The order of the low levels of CH₂⁶⁺ (isosceles triangle with apex angle 120°, R = 1 bohr)

Two electrons move in the continuum around fixed nuclei: H(1) and H(2) are each a distance R from C, at an angle of 120°, where R = 1. In atomic units Ĥ = h₁ + h₂ + 1/r₁₂, with h = −∇²/2 − 1/r_H(1) − 6/r_C − 1/r_H(2). Energies omit the nuclear repulsion, 2·6/1 + 1/1.732 ≈ 12.577. The point group is C2v, with H(1) at (0, 0.87, −0.38), C at (0, 0, 0.13) and H(2) at (0, −0.87, −0.38). Levels are numbered 1¹A₁, 2¹A₁, … in each sector. How much of their order can be proved?

Bounds are rounded outwards (lower ones down, upper ones up). Gaps come from the printed numbers.

The states of h below −1.59 are counted by the eigenvalues above 1 of its Birman–Schwinger kernel. Expanding that in 1950 Sturmians, with a bound on the rest, shows that eigenvalue number 31 is at most 0.917, so there are only 30: 13×a₁ + 7×b₂ + 7×b₁ + 3×a₂. Gaussian orbitals |i⟩ approximate those, and 4×b₂ + 7×a₁ + 3×b₁ + a₂ more allow for correlation. Bounds on their residuals prove h ≥ Σ eᵢ|i⟩⟨i| − 1.59(1 − P), where P projects on all 45. These are the main ones used below, with their radius about the centre of charge, their mean inverse distance from each kind of centre (which shows where they sit) and their e:

orbital | √⟨r²⟩ | ⟨1/r_H(1)⟩ | ⟨1/r_C⟩ | e
1a₁ | 0.313 | 1.00 | 6.00 | −20.004
2a₁ | 0.886 | 1.21 | 1.56 | −6.790
1b₂ | 0.871 | 1.21 | 1.51 | −6.770
1b₁ | 0.860 | 0.88 | 1.57 | −6.224
3a₁ | 1.0 | 0.77 | 1.58 | −5.999
2b₂ | 1.4 | 0.97 | 0.93 | −3.704
4a₁ | 1.4 | 0.94 | 0.87 | −3.635
1a₂ | 1.5 | 0.75 | 0.80 | −3.379
5a₁ | 1.6 | 0.73 | 0.84 | −3.354

Without repulsion a configuration has its bare energy, the sum of its e. A state with an electron outside P is only known to lie above −20.004 − 1.59 = −21.594, a ceiling on every bound from these orbitals. Bazley's projection restores part of the repulsion: by Cauchy–Schwarz, 1/r₁₂ is at least the operator that is (Q r₁₂ Q)⁻¹ on a set Q of configurations and 0 elsewhere, so that replacement lowers every level. Here Q holds all 2025 products, and the true Ĥ in the same space gives upper bounds (19 s). Each gap is relative to the level's distance below the one-electron ion at −20.002.

level | leading configuration (uncertified) | its bare energy | lower | upper | gap
1¹A₁ | (1a₁)² 99% | −20.004 − 20.004 = −40.008 | −36.655 | −36.402 | 1.5%
1³A₁ | 1a₁ 2a₁ 97% | −20.004 − 6.790 = −26.794 | −25.586 | −25.573 | 0.23%
1³B₂ | 1a₁ 1b₂ 98% | −20.004 − 6.770 = −26.774 | −25.477 | −25.463 | 0.26%
2¹A₁ | 1a₁ 2a₁ 96% | −20.004 − 6.790 = −26.794 | −25.413 | −25.365 | 0.90%
1¹B₂ | 1a₁ 1b₂ 97% | −20.004 − 6.770 = −26.774 | −25.361 | −25.323 | 0.71%
1³B₁ | 1a₁ 1b₁ 98% | −20.004 − 6.224 = −26.228 | −24.895 | −24.878 | 0.35%
1¹B₁ | 1a₁ 1b₁ 96% | −20.004 − 6.224 = −26.228 | −24.765 | −24.723 | 0.89%
2³A₁ | 1a₁ 3a₁ 97% | −20.004 − 5.999 = −26.003 | −24.757 | −24.742 | 0.32%
3¹A₁ | 1a₁ 3a₁ 96% | −20.004 − 5.999 = −26.003 | −24.606 | −24.561 | 0.99%
2³B₂ | 1a₁ 2b₂ 96% | −20.004 − 3.704 = −23.708 | −22.869 | −22.849 | 0.70%
2¹B₂ | 1a₁ 2b₂ 94% | −20.004 − 3.704 = −23.708 | −22.845 | −22.819 | 0.92%
3³A₁ | 1a₁ 4a₁ 97% | −20.004 − 3.635 = −23.639 | −22.844 | −22.824 | 0.71%
4¹A₁ | 1a₁ 4a₁ 95% | −20.004 − 3.635 = −23.639 | −22.839 | −22.817 | 0.78%
4³A₁ | 1a₁ 5a₁ 86% | −20.004 − 3.354 = −23.358 | −22.639 | −22.623 | 0.61%
1³A₂ | 1a₁ 1a₂ 97% | −20.004 − 3.379 = −23.383 | −22.638 | −22.617 | 0.80%
1¹A₂ | 1a₁ 1a₂ 97% | −20.004 − 3.379 = −23.383 | −22.636 | −22.614 | 0.84%
5¹A₁ | 1a₁ 5a₁ 91% | −20.004 − 3.354 = −23.358 | −22.593 | −22.564 | 1.1%

The same calculation puts every other level at −22.553 or above, so exactly 9·1 + 8·3 = 33 states lie lower, counting each level's spin and spatial degeneracy. The proved order is 1¹A₁ < 1³A₁ < 1³B₂ < 2¹A₁ < 1¹B₂ < 1³B₁ < {1¹B₁, 2³A₁} < 3¹A₁ < 2³B₂ < {2¹B₂, 3³A₁, 4¹A₁} < {4³A₁, 1³A₂, 1¹A₂} < 5¹A₁, with overlapping enclosures in braces.

Separate Temple–Lehmann bounds with correlated Gaussians narrow 1¹A₁ to [−36.4116539, −36.4116403], 1³A₁ to [−25.575572, −25.574694] and 1³B₂ to [−25.464601, −25.464127].

Where one configuration makes up at least half of both a triplet and a singlet of the same symmetry, the best of these enclosures test Hund's rule. The means are those of the pure configuration in each spin:

configuration | levels | ⟨r₁₂⟩ | ⟨1/r₁₂⟩ | singlet − triplet | lower level
1a₁ 2a₁ | 1³A₁, 2¹A₁ | 0.927, 0.895 | 1.27, 1.53 | [0.161694, 0.210572] | triplet
1a₁ 1b₂ | 1³B₂, 1¹B₂ | 0.876, 0.830 | 1.37, 1.57 | [0.103127, 0.141601] | triplet
1a₁ 1b₁ | 1³B₁, 1¹B₁ | 0.854, 0.804 | 1.41, 1.64 | [0.113, 0.172] | triplet
1a₁ 3a₁ | 2³A₁, 3¹A₁ | 0.922, 0.889 | 1.30, 1.55 | [0.136, 0.196] | triplet
1a₁ 2b₂ | 2³B₂, 2¹B₂ | 1.36, 1.36 | 0.893, 0.940 | [0.004, 0.050] | triplet
1a₁ 4a₁ | 3³A₁, 4¹A₁ | 1.37, 1.37 | 0.847, 0.864 | [−0.015, 0.027] | undecided
1a₁ 5a₁ | 4³A₁, 5¹A₁ | 1.62, 1.61 | 0.778, 0.838 | [0.030, 0.075] | triplet
1a₁ 1a₂ | 1³A₂, 1¹A₂ | 1.45, 1.45 | 0.799, 0.805 | [−0.019, 0.024] | undecided